A quadrilateral in the magnetic field B = 3

The vertices are (0, 0), (6, 0), (5, 2) and (1, 2). Bound the lowest eigenvalue λ₁ of the continuum (−i∇ − A)², with curl A = B and hard walls.

Bounds, including that on |A|, are rounded outwards (lower ones down, upper ones up). Percentages come from the printed bounds.

The flux is 3×10/2π = 4.77 quanta. Take A = B(−0.9y + 0.9, 0.1x − 0.3).

corner | A/B | squared
(0, 0) | (0.9, −0.3) | 0.9
(6, 0) | (0.9, 0.3) | 0.9
(5, 2) | (−0.9, 0.2) | 0.85
(1, 2) | (−0.9, −0.2) | 0.85

So |A| ≤ 0.949B, and by the triangle inequality no √λₙ moves faster than 0.949 per unit of B. If the bound so carried for level n exceeds Ritz value n − 1, Lehmann–Goerisch restores tight lower bounds below n. Each step thus spends at least one level. At B = 0, where Lehmann–Goerisch starts the chain from Liu's bound on a higher level, 2.8898 ≤ λ₁ ≤ 2.8899. Each row carries one bound to the next field, checks it against the Ritz value below it, and encloses λ₁ there.

at the old B | new B | carried bound | Ritz | λ₁
λ₂₃ ≥ 38.51 | 0.18 | (√38.51 − 0.17082)² ≥ 36.41 | λ₂₂ ≤ 35.34 | 2.893 to 2.894
λ₂₂ ≥ 34.98 | 0.2 | (√34.98 − 0.01898)² ≥ 34.75 | λ₂₁ ≤ 33.55 | 2.894 to 2.895
λ₂₀ ≥ 32.72 | 0.34 | (√32.72 − 0.13286)² ≥ 31.21 | λ₁₉ ≤ 29.73 | 2.902 to 2.903
λ₁₉ ≥ 29.46 | 0.36 | (√29.46 − 0.01898)² ≥ 29.25 | λ₁₈ ≤ 28.51 | 2.904 to 2.905
λ₁₇ ≥ 28.05 | 0.52 | (√28.05 − 0.15184)² ≥ 26.46 | λ₁₆ ≤ 26.09 | 2.919 to 2.920
λ₁₆ ≥ 25.84 | 0.62 | (√25.84 − 0.0949)² ≥ 24.88 | λ₁₅ ≤ 24.41 | 2.931 to 2.932
λ₁₅ ≥ 24.20 | 0.7 | (√24.20 − 0.07592)² ≥ 23.45 | λ₁₄ ≤ 23.12 | 2.943 to 2.944
λ₁₂ ≥ 22.49 | 1.08 | (√22.49 − 0.36062)² ≥ 19.19 | λ₁₁ ≤ 18.96 | 3.016 to 3.017
λ₁₁ ≥ 18.84 | 1.14 | (√18.84 − 0.05694)² ≥ 18.34 | λ₁₀ ≤ 18.12 | 3.031 to 3.032
λ₁₀ ≥ 18.00 | 1.5 | (√18.00 − 0.34164)² ≥ 15.21 | λ₉ ≤ 15.12 | 3.133 to 3.134
λ₉ ≥ 15.00 | 1.54 | (√15.00 − 0.03796)² ≥ 14.70 | λ₈ ≤ 14.50 | 3.146 to 3.147
λ₈ ≥ 14.44 | 1.78 | (√14.44 − 0.22776)² ≥ 12.76 | λ₇ ≤ 12.59 | 3.231 to 3.232
λ₇ ≥ 12.56 | 1.92 | (√12.56 − 0.13286)² ≥ 11.63 | λ₆ ≤ 11.53 | 3.285 to 3.286
λ₆ ≥ 11.50 | 2 | (√11.50 − 0.07592)² ≥ 10.99 | λ₅ ≤ 10.84 | 3.318 to 3.319
λ₅ ≥ 10.81 | 2.46 | (√10.81 − 0.43654)² ≥ 8.130 | λ₄ ≤ 8.045 | 3.530 to 3.531
λ₄ ≥ 8.030 | 2.86 | (√8.030 − 0.3796)² ≥ 6.022 | λ₃ ≤ 5.979 | 3.745 to 3.746
λ₃ ≥ 5.967 | 3 | (√5.967 − 0.13286)² ≥ 5.335 | λ₂ ≤ 4.640 | 3.82737 to 3.82742

After 17 steps with 461 quintic functions (5.9 s), 3.82737 ≤ λ₁ ≤ 3.82742, a width of 0.0053% of the magnetic shift, which is about 3.82742 − 2.8898 = 0.93762. Also 4.638 ≤ λ₂ ≤ 4.640. The Landau bound λ₁ ≥ B reaches 78% of λ₁, and the diamagnetic bound, which is the field-free 2.8898, reaches 76%. Uncertified, the field-free state has the position covariance C ≈ [0.772, 0; 0, 0.130], so its shift B² det C/tr C ≈ 1.00 in the best linear gauge is 1.07 times the true one.